Weighted Anderson clusters for the spin-½ Heisenberg chain of bow ties

Each cell n ∈ ℤ has spins aₙ, bₙ, cₙ, dₙ and fₙ of length ½ (ħ = 1), and

H = Σₙ [aₙ·cₙ + bₙ·cₙ + cₙ·dₙ + cₙ·fₙ + aₙ·bₙ + dₙ·fₙ + 0.75 (dₙ·aₙ₊₁ + fₙ·bₙ₊₁)].

Bound the ground-state energy per cell, e, by sharing each coupling among its copies in a finite cluster, equally and then optimally.

Gaps come from the printed, rounded bounds.

If the translates of K add up to H, then e is at least K's lowest level. All bounds are verified and rounded outwards. On the consecutive sites c₁, d₁, f₁, a₂, b₂, c₂ (written c₁…c₂), equal shares give

K = a₂·c₂ + b₂·c₂ + c₁·d₁ + c₁·f₁ + a₂·b₂ + d₁·f₁ + (3/4) (d₁·a₂ + f₁·b₂).

The sectors of K begin at −2.2561 for total spin 0 (5 multiplets), −1.875 for 1 (9), −0.375 for 2 (5) and 1.875 for 3 (1). The lowest is a root of 512λ³ + 1344λ² − 264λ − 1557. So e ≥ −2.257.

On a₁…b₂, equal shares give

K = a₁·c₁ + b₁·c₁ + c₁·d₁ + c₁·f₁ + (1/2) (a₁·b₁ + a₂·b₂) + d₁·f₁ + (3/4) (d₁·a₂ + f₁·b₂).

The sectors of K begin at −2.4364 for total spin ½ (14 multiplets), −1.852 for 3/2 (14), −0.678 for 5/2 (6) and 1.875 for 7/2 (1). So e ≥ −2.437.

The lowest multiplet has ⟨a₁·b₁⟩ = 0.25 and ⟨a₂·b₂⟩ = −0.42. To first order, moving part of a positive coupling to a copy with a higher mean raises the level. Optimizing and rounding gives

K = a₁·c₁ + b₁·c₁ + c₁·d₁ + c₁·f₁ + 0.86 a₁·b₁ + 0.14 a₂·b₂ + d₁·f₁ + 0.75 d₁·a₂ + 0.75 f₁·b₂.

The sectors of K begin at −2.221 for total spin ½, −1.716 for 3/2, −0.678 for 5/2 and 1.875 for 7/2. So e ≥ −2.221. This cluster's −2.218 in the table below uses the shares before rounding.

Matrix-product states of bond dimension χ give e ≤ −1.738 (χ = 2), −2.038 (χ = 4), −2.074 (χ = 8), −2.079 (χ = 16) and −2.080 (χ = 32 to 48). For 13 of the 35 clusters tried, picked by their results, the table has the lower bound with equal shares, that level's total spin, and the bound with optimized shares. A gap is the distance to −2.080 as a fraction of |e| ≈ 2.080.

cluster | spins | states | equal shares | total spin | gap | optimized | gap | time
c₁…c₂ | 6 | 64 | −2.257 | 0 | 8.5% | −2.257 | 8.5% | 0.01 s
a₁…b₂ | 7 | 128 | −2.437 | ½ | 17% | −2.218 | 6.6% | 0.03 s
a₁…c₂ | 8 | 256 | −2.275 | 0 | 9.4% | −2.144 | 3.1% | 0.05 s
b₁…d₂ | 8 | 256 | −2.670 | 0 | 28% | −2.208 | 6.2% | 0.04 s
c₁…f₂ | 8 | 256 | −2.275 | 0 | 9.4% | −2.144 | 3.1% | 0.03 s
d₁…a₃ | 8 | 256 | −2.475 | 0 | 19% | −2.218 | 6.6% | 0.03 s
f₁…b₃ | 8 | 256 | −2.475 | 0 | 19% | −2.218 | 6.6% | 0.03 s
d₁…b₃ | 9 | 512 | −2.238 | degenerate | 7.6% | −2.141 | 2.9% | 0.02 s
c₁…b₃ | 10 | 1024 | −2.455 | 0 | 18% | −2.141 | 2.9% | 0.1 s
c₁…c₃ | 11 | 2048 | −2.124 | ½ | 2.1% | −2.111 | 1.5% | 0.08 s
b₁…c₃ | 12 | 4096 | −2.295 | 0 | 10% | −2.111 | 1.5% | 0.4 s
a₁…c₃ | 13 | 8192 | −2.160 | ½ | 3.8% | −2.106 | 1.3% | 0.6 s
c₁…a₄ | 14 | 16384 | −2.180 | 0 | 4.8% | −2.103 | 1.1% | 2 s

So −2.103 ≤ e ≤ −2.080. The lower bound comes from the row c₁…a₄, by a separate certificate that is not printed. The cluster d₁…a₃, which cuts c₁·d₁, c₁·f₁ on the left and a₃·c₃, a₃·b₃, f₂·b₃ on the right, leaves an optimized gap of 0.138, which is 2.2 times the 0.064 of a₁…c₂, which cuts d₀·a₁, f₀·b₁ on the left and c₂·d₂, c₂·f₂ on the right. On c₁…c₃ optimizing gains 0.013. With the rest kept equal, reweighting aₙ·cₙ, bₙ·cₙ, cₙ·dₙ, cₙ·fₙ, aₙ·bₙ and dₙ·fₙ alone recovers over 99.9% of the unrounded gain; dₙ·aₙ₊₁ and fₙ·bₙ₊₁ alone, under 0.1%.

On c₁…a₄, the rounded shares below, listed from left to right, prove e ≥ −2.105. This cluster's −2.103 in the table above uses the shares before rounding. At the optimum, some state of the lowest level gives all copies of a term one mean. The means are uncertified.

term | copies' means at equal shares | new shares | common mean at the optimum | trial state
aₙ·cₙ | −0.49, −0.18 | 0.58, 0.42 | −0.210 | −0.202
bₙ·cₙ | −0.16, −0.08 | 0.56, 0.44 | −0.219 | −0.202
cₙ·dₙ | −0.52, −0.13, 0.02 | 0.2, 0.61, 0.19 | −0.197 | −0.202
cₙ·fₙ | −0.15, −0.07, −0.64 | 0.2, 0.67, 0.13 | −0.229 | −0.202
aₙ·bₙ | −0.05, −0.38 | 0.59, 0.41 | −0.227 | −0.246
dₙ·fₙ | −0.05, −0.38, −0.08 | 0.19, 0.68, 0.13 | −0.227 | −0.246
dₙ·aₙ₊₁ | −0.39, −0.47, −0.73 | 0.32, 0.37, 0.06 | −0.536 | −0.521
fₙ·bₙ₊₁ | −0.65, −0.52 | 0.27, 0.48 | −0.523 | −0.521

Periodic rings have the uncertified energies per cell −2.1410 for 2 cells (below [−2.103, −2.080]) and −2.0339 for 3 (above).

With coupling J on dₙ·aₙ₊₁ and fₙ·bₙ₊₁, the cluster a₁…b₂ has these rounded best shares. The upper bounds use χ ≤ 16.

J | equal-share bound | shares of aₙ·bₙ | e ≥ | e ≤
0.375 | −2.106 | 0.9, 0.1 | −1.810 | −1.731
1.125 | −2.889 | 0.9, 0.1 | −2.711 | −2.497
1.5 | −3.389 | 0.9, 0.1 | −3.224 | −2.952
2.25 | −4.444 | 0.9, 0.1 | −4.302 | −3.926